Weighted cluster bounds for the Hubbard model on a chain with four-rings, pentagons and three sites per cell at n = 1

Spin-½ electrons move on an infinite one-dimensional lattice with sites A, B and C in each cell. Each cell's bonds, with the far end's cell offset in brackets, are of three types:
  α: A–B, B–C
  β: A–C(1)
  γ: B–A(1), C–B(1)
Coordination numbers are 3 for A and C, and 4 for B.

  H = −Σ_bonds t T_ij + Σ_sites U d_i,

with T_ij = Σ_σ (c†_iσ c_jσ + h.c.), n_i = n_i↑ + n_i↓ and d_i = n_i↑ n_i↓. Here t = 1 and U = 2. There is n = 1 electron per site, and e is the ground-state energy per site. How well do clusters of 2 to 7 sites, and stars, bound e from below?

Bounds are rounded outwards (lower ones down, upper ones up), and levels are rounded down unless marked “about”. Unless stated otherwise, gaps and percentages come from the printed numbers.

Single bonds. Sharing each site's terms equally among its bonds writes H − μ Σ n_i, with μ = 1, as a sum of two-site operators h.
  α, 2 per cell (1 = A, 2 = B): h = −T_12 + (2/3) d_1 + 0.5 d_2 − (1/3) n_1 − 0.25 n_2. With N = 0 to 4 electrons the lowest levels are 0, −7/24 − (1/24)√577 ≥ −1.2926, −7/24 − (1/24)√2353 ≥ −2.3129, −7/24 − (1/24)√577 ≥ −1.2926 and 0.
  β, 1 per cell (1 = A, 2 = C): h = −T_12 + (2/3)(d_1 + d_2) − (1/3)(n_1 + n_2). The levels are 0, −4/3, −1/3 − (1/3)√37 ≥ −2.3610, −4/3 and 0.
  γ, 2 per cell (1 = B, 2 = A): h = −T_12 + 0.5 d_1 + (2/3) d_2 − 0.25 n_1 − (1/3) n_2. The levels are 0, −7/24 − (1/24)√577 ≥ −1.2926, −7/24 − (1/24)√2353 ≥ −2.3129, −7/24 − (1/24)√577 ≥ −1.2926 and 0.
A cell has ⟨Σ n_i⟩ = 3, so e ≥ [2 × (−2.3129) − 2.361 + 2 × (−2.3129) + 1 × 3]/3 ≥ −2.8709.

Stars. Give each site its own terms, with μ = 1, and half of each of its bonds. Its neighbours then enter through a single orbital 2, with hopping ½√(Σt²).
  A and C: Σt² = 3 × 1², so h = −√0.75 T_12 + 2 d_1 − n_1, with lowest levels 0, −1.5, −0.5 − 0.5√13 ≥ −2.3028, −1.5 and 0 for N = 0 to 4.
  B: Σt² = 4 × 1², so h = −T_12 + 2 d_1 − n_1, with lowest levels 0, −0.5 − 0.5√5 ≥ −1.6181, −0.5 − 0.5√17 ≥ −2.5616, −0.5 − 0.5√5 ≥ −1.6181 and 0 for N = 0 to 4.
So e ≥ [2 × (−2.3028) − 2.5616 + 1 × 3]/3 ≥ −1.3891.

Upper bounds come from trial states. Uncorrelated sites, filled at random so as to minimize just the on-site terms, have energy 0. A Hartree–Fock state (local spins up to 0.05, hardly any net spin) gives e ≤ −1.0362. Matrix-product states of bond dimension 16, 40 and 100 give e ≤ −0.9131, −0.9550 and −1.0265. A gap is the distance from a lower bound to −1.0362, relative to the energy 1.0362 gained over the uncorrelated sites.

Anderson's clusters. Averaging a ground state over the lattice's symmetries keeps its energy and gives equivalent terms equal means. The equivalent sites are A ~ C. So if a cluster operator h has the same total coefficient, for each type of term, as one cell of H − μ Σ n_i, then 3e − 3μ = ⟨h⟩, which is at least the lowest level λ of h over all sectors of particle number and Sᶻ. Each bound has its own best μ, and a cluster's means refer to a mixture of the lowest states of h with the right density. Several clusters (I, II, …) may share h, and then their λ add. In equal sharing, each of them counts once for every symmetric copy that it has per cell. The table gives the lower bound on e when each total is shared equally, and when the shares are optimized. Sites are named by position, so B1 is site B of cell 1.
row | sites | shape | bonds | largest sector | equal weights | optimized | gap | seconds
(a) | A0 B0 A1; A0 B0 C1 | path; path | 1α 1γ; 1α 1β | 9 | −2.0643 | −1.9564 | 89% | 0.2
(b) | A0 B0 C1; A0 C1 B2 | path; path | 1α 1β; 1β 1γ | 9 | −2.4201 | −2.2922 | 121% | 0.2
(c) | A0 B0 A1 C1 | path | 1α 1β 1γ | 36 | −1.9544 | −1.9465 | 88% | 0.1
(d) | A0 B1 C1 B2 | star | 1α 1β 1γ | 36 | −1.7044 | −1.5878 | 53% | 0.1
(e) | A0 B0 C0 B1 C1 | 5-ring | 3α 1β 1γ | 100 | −1.8368 | −1.7609 | 70% | 0.3
(f) | A0 B1 C1 A2 B2 | 4-ring, one dangling site | 2α 1β 2γ | 100 | −1.4586 | −1.3921 | 34% | 0.3
(g) | A0 B0 C0 A1 B1 C1 | 4-ring, two 5-rings | 4α 1β 2γ | 400 | −1.6467 | −1.5880 | 53% | 0.5
(h) | A0 B1 C1 A2 B2 C3 | 4-ring, two dangling sites | 2α 2β 2γ | 400 | −1.3467 | −1.3019 | 26% | 0.5
(i) | A0 B0 C0 A1 B1 C1 A2 | 4-ring, two 5-rings, one dangling site | 4α 1β 3γ | 1225 | −1.4972 | −1.4279 | 38% | 3
(j) | A0 C0 A1 B1 C1 A2 B2 | 4-ring, three dangling sites | 3α 1β 3γ | 1225 | −1.5485 | −1.3582 | 31% | 2
With equal weights (e), (g), (i) and (j) each lose to some smaller cluster. Optimized, (h) with 6 sites beats every equal-weight row. At equal size, optimized (h) beats (g) and (j) beats (i) despite having fewer bonds.

Number the sites as listed, from 1. Row (a) has bonds α 12, γ 23 in I and α 12, β 13 in II. Its optimized weights, at μ = 1, round to
  h on I = −1.3 T_12 − 2 T_23 − 0.26 d_1 + 1.58 d_3 + 2.12 d_2 + 0.13 n_1 − 0.79 n_3 − 1.06 n_2.
  h on II = −0.7 T_12 − T_13 + 2.11 d_1 + 0.57 d_3 − 0.12 d_2 − 1.05 n_1 − 0.29 n_3 + 0.06 n_2.
With 0, 1, 2, … electrons the lowest levels are about 0.00, −3.21, −5.711, −5.710, −5.711, −3.21, 0.00 on I; 0.00, −1.91, −3.158, −3.159, −3.161, −1.92, 0.00 on II. The proved minima give e ≥ [−5.7107 − 3.1606 + 1 × 3]/3 = −1.9571. A separate certificate, not shown, has less rounded coefficients, and its own minima over all particle numbers give −1.9564.

Row (d) has bonds α 23, β 13, γ 34. Its optimized weights, at μ = 1, round to
  h = −2 T_23 − T_13 − 2 T_34 − 0.07 d_1 + 4.07 d_3 + d_2 + d_4 + 0.04 n_1 − 2.04 n_3 − 0.5 n_2 − 0.5 n_4.
The levels are about 0.00, −4.35, −7.48, −7.768, −7.763, −7.759, −7.47, −4.34, 0.00. The proved minimum gives e ≥ [−7.7676 + 1 × 3]/3 = −1.5892. A separate certificate with less rounded coefficients gives −1.5878.

Row (f) has bonds α 23 45, β 13, γ 24 35. Its optimized weights, at μ = 1.01, round to
  h = −1.36 T_23 − 0.64 T_45 − T_13 − 0.64 T_24 − 1.36 T_35 + 0.2 d_1 + 3.17 d_3 + 0.63 d_4 + d_2 + d_5 − 0.11 n_1 − 1.59 n_3 − 0.32 n_4 − 0.51 n_2 − 0.5 n_5.
The levels are about 0.00, −3.34, −5.91, −6.51, −6.95, −7.206, −6.96, −6.53, −5.95, −3.39, −0.06. The proved minimum gives e ≥ [−7.2064 + 1.01 × 3]/3 ≥ −1.3922. A separate certificate with less rounded coefficients gives −1.3921.

Row (h) has bonds α 23 45, β 13 46, γ 24 35. In its certificate, at μ = 1, h is the sum over rows of the coefficient times the average of the operators.
operators | equal share | mean at equal shares (uncertified) | optimized coefficient, rounded
d_i on A and C, total 4:
  d_1, d_6 | 1/2 | 0.11 | −0.12
  d_3, d_4 | 1/2 | 0.20 | 4.12
n_i on A and C, total −2:
  n_1, n_6 | 1/2 | 1.00 | 0.06
  n_3, n_4 | 1/2 | 1.00 | −2.06
The terms that leave no choice add −2(T_23 + T_45)/2 − (T_13 + T_46)/2 − 2(T_24 + T_35)/2 + 2(d_2 + d_5)/2 − (n_2 + n_5)/2.
The levels are about 0.00, −2.83, −5.36, −6.18, −6.64, −6.906, −6.905, −6.906, −6.64, −6.18, −5.36, −2.83, 0.00. The proved minimum gives e ≥ [−6.9059 + 1 × 3]/3 ≥ −1.3020. A separate certificate with less rounded coefficients gives −1.3019. Equal weights let ⟨d_3⟩ exceed ⟨d_1⟩ by 0.09, and the optimum brings both to about 0.19.

Reweighting (h) gains 0.0448, or 14% of its gap at equal weights. By the unrounded bounds of separate runs, reweighting only d_i gives 22% of that gain and only n_i gives under 1%.

The gap 0.2657 of (h) splits among the terms of H by the difference of their uncertified means:
term | coefficient per site | mean in the bound | in the best trial state | part of the gap
T_ij on α bonds | −2/3 | 0.9397 | 0.7963 | 0.096
T_ij on β bonds | −1/3 | 1.2158 | 1.2613 | −0.015
T_ij on γ bonds | −2/3 | 0.9397 | 0.8758 | 0.043
d_i on A and C | 4/3 | 0.1918 | 0.2595 | 0.090
d_i on B | 2/3 | 0.1511 | 0.2294 | 0.052

Result: −1.3019 ≤ e ≤ −1.0362, a gap of 26%. The lower bound comes from the separate certificate for row (h).